37 particles with the Gaussian core exp(−2r²) in a periodic 3D cell

37 identical classical particles lie in a periodic cell of volume 37, which is the primitive cell of an fcc lattice. They and their images interact by v(r) = exp(−2r²). Enclose e₀, the least value of the energy per particle e.

Bounds are rounded outwards (lower ones down, upper ones up). Gaps come from the printed bounds.

The edges are 3.74, 3.74, 3.74, and the wave exp(2πik·x) with indices (n₁ n₂ n₃) has k² = q/27.98, where q = 3n₁² + 3n₂² + 3n₃² − 2n₁n₂ − 2n₁n₃ − 2n₂n₃. Take Ewald's split v = s + w with w = v and s = 0, as this Gaussian is wide, and let a hat denote the Fourier transform. Then e = b + ½ Σ s(r) + ½ Σ m ŵ(k). The first sum is over a particle's partners and images, averaged over particles, and the second over k ≠ 0, with m = |Σ exp(2πik·x)|²/1369. The constant is b = [ŵ(0) − w(0)]/2 = 0.48435. Both sums are nonnegative, so e₀ ≥ 0.4843.

A Bravais lattice fits if its reciprocal basis has integer indices with determinant ±37. The best found are:
basis | q | first three r (partners) | ½ Σ m ŵ | e, at most
(1 3 3) (4 2 3) (0 3 −1) | 27, 35, 36 | 0.996 (2), 1.055 (2), 1.153 (2) | 0.0306 | 0.5150
(0 3 2) (2 2 −1) (3 2 4) | 27, 27, 35 | 0.964 (2), 1.026 (2), 1.093 (2) | 0.0399 | 0.5243
(1 0 3) (4 3 2) (3 −1 0) | 24, 35, 36 | 1.026 (2), 1.036 (2), 1.041 (2) | 0.0408 | 0.5252
(1 0 3) (3 −1 1) (2 4 1) | 24, 35, 35 | 0.943 (2), 0.996 (2), 1.209 (2) | 0.0421 | 0.5265
The best of 304 numerical descents is lower by 0.0044. A particle's nearest partners average 0.16 at 0.96, 0.11 at 0.98, 0.11 at 1.00, 0.11 at 1.02, 8.38 at 1.04–1.20 and 0.54 at 1.21–1.22, and its verified energy gives e₀ ≤ 0.5106.

Following Delsarte and Yudin, move a function g(x) = Σ g_k cos(2πk·x)/37 from the first sum to the second. Both stay nonnegative if g lies below s summed over images and g_k ≥ −ŵ(k), and the bound rises by [g₀ − g(0)]/2. Linear programs find g, and Taylor bounds on boxes prove the inequality. Gaps are relative to the 0.0263 between b and the upper bound. Unused waves have g_k = 0, so their ½ Σ m ŵ is dropped, which is listed for the best trial on the same scale. The relaxed (dual) optimum can give an unused wave an impossible m ≤ −0.002, and the first with k² < 5.5 is named.
q up to | waves | lower bound | gap | dropped | violated | seconds
8 | 26 | no gain | – | 98% | – | 0.06
20 | 112 | no gain | – | 97% | m(5 5 4) = −0.0036 | 0.07
32 | 180 | no gain | – | 65% | m(4 4 3) = −0.0083 | 0.08
68 | 608 | 0.5058 | 18% | under 0.1% | m(5 5 2) = −0.11 | 1.4
100 | 1066 | 0.5061 | 17% | under 0.1% | m(7 6 3) = −0.026 | 15
136 | 1686 | 0.5061 | 17% | under 0.1% | m(6 6 0) = −0.047 | 15
So 0.5061 ≤ e₀ ≤ 0.5106.

Some waves of the best certificate, with m averaged over those related by symmetry (uncertified; 0 means zero within the solvers' tolerance):
indices | number | q | k | ŵ | ŵ + g_k | m, relaxed | m, trial
(1 1 1) | 8 | 3 | 0.327 | 1.16 | 1.06 | 0 | 1×10⁻⁵
(1 1 0) | 6 | 4 | 0.378 | 0.972 | 0.885 | 0 | 2×10⁻⁶
(2 1 1) | 12 | 8 | 0.535 | 0.480 | 0.417 | 0 | 0.0001
(2 2 1) | 24 | 11 | 0.627 | 0.283 | 0.233 | 0 | 8×10⁻⁷
(2 2 2) | 8 | 12 | 0.655 | 0.237 | 0.191 | 0 | 5×10⁻⁶
(2 2 0) | 6 | 16 | 0.756 | 0.117 | 0.0848 | 0 | 3×10⁻⁷
(3 2 2) | 24 | 19 | 0.824 | 0.0690 | 0.0439 | 0 | 0.0001
(3 2 1) | 24 | 20 | 0.845 | 0.0578 | 0.0350 | 0 | 0.0001
(3 3 2) | 24 | 24 | 0.926 | 0.0286 | 0.0131 | 0 | 1×10⁻⁵
(3 3 1) | 24 | 27 | 0.982 | 0.0168 | 0.00558 | 0 | 0.0001
(3 3 3) | 8 | 27 | 0.982 | 0.0168 | 0.00582 | 0 | 0.019
(4 2 2) | 12 | 32 | 1.069 | 0.00697 | 0.00076 | 0 | 0.17
(4 3 2) | 48 | 35 | 1.118 | 0.00410 | 0 | 0.11 | 0.14
(3 3 0) | 6 | 36 | 1.134 | 0.00344 | 0 | 0.11 | 3×10⁻⁶
(4 3 3) | 24 | 36 | 1.134 | 0.00344 | 0 | 0.17 | 0.070
(4 3 1) | 24 | 40 | 1.196 | 0.00170 | 0 | 0.13 | 0.0082
(4 4 3) | 24 | 43 | 1.240 | 0.00100 | 0 | 0.0080 | 0.0038
(4 4 2) | 24 | 44 | 1.254 | 0.000839 | 5.1×10⁻⁵ | 0 | 0.012
(4 4 4) | 8 | 48 | 1.310 | 0.000414 | 0.00019 | 0 | 0.0001
Over all waves, and from unrounded values, the trial's ½ Σ (ŵ + g_k) m is 61% of the gap, with 18% from (4 2 2), and its pairs' s − g is the rest.

The infinite bcc crystal has e = 0.5079. That lies within the enclosure, so no frustration is proved.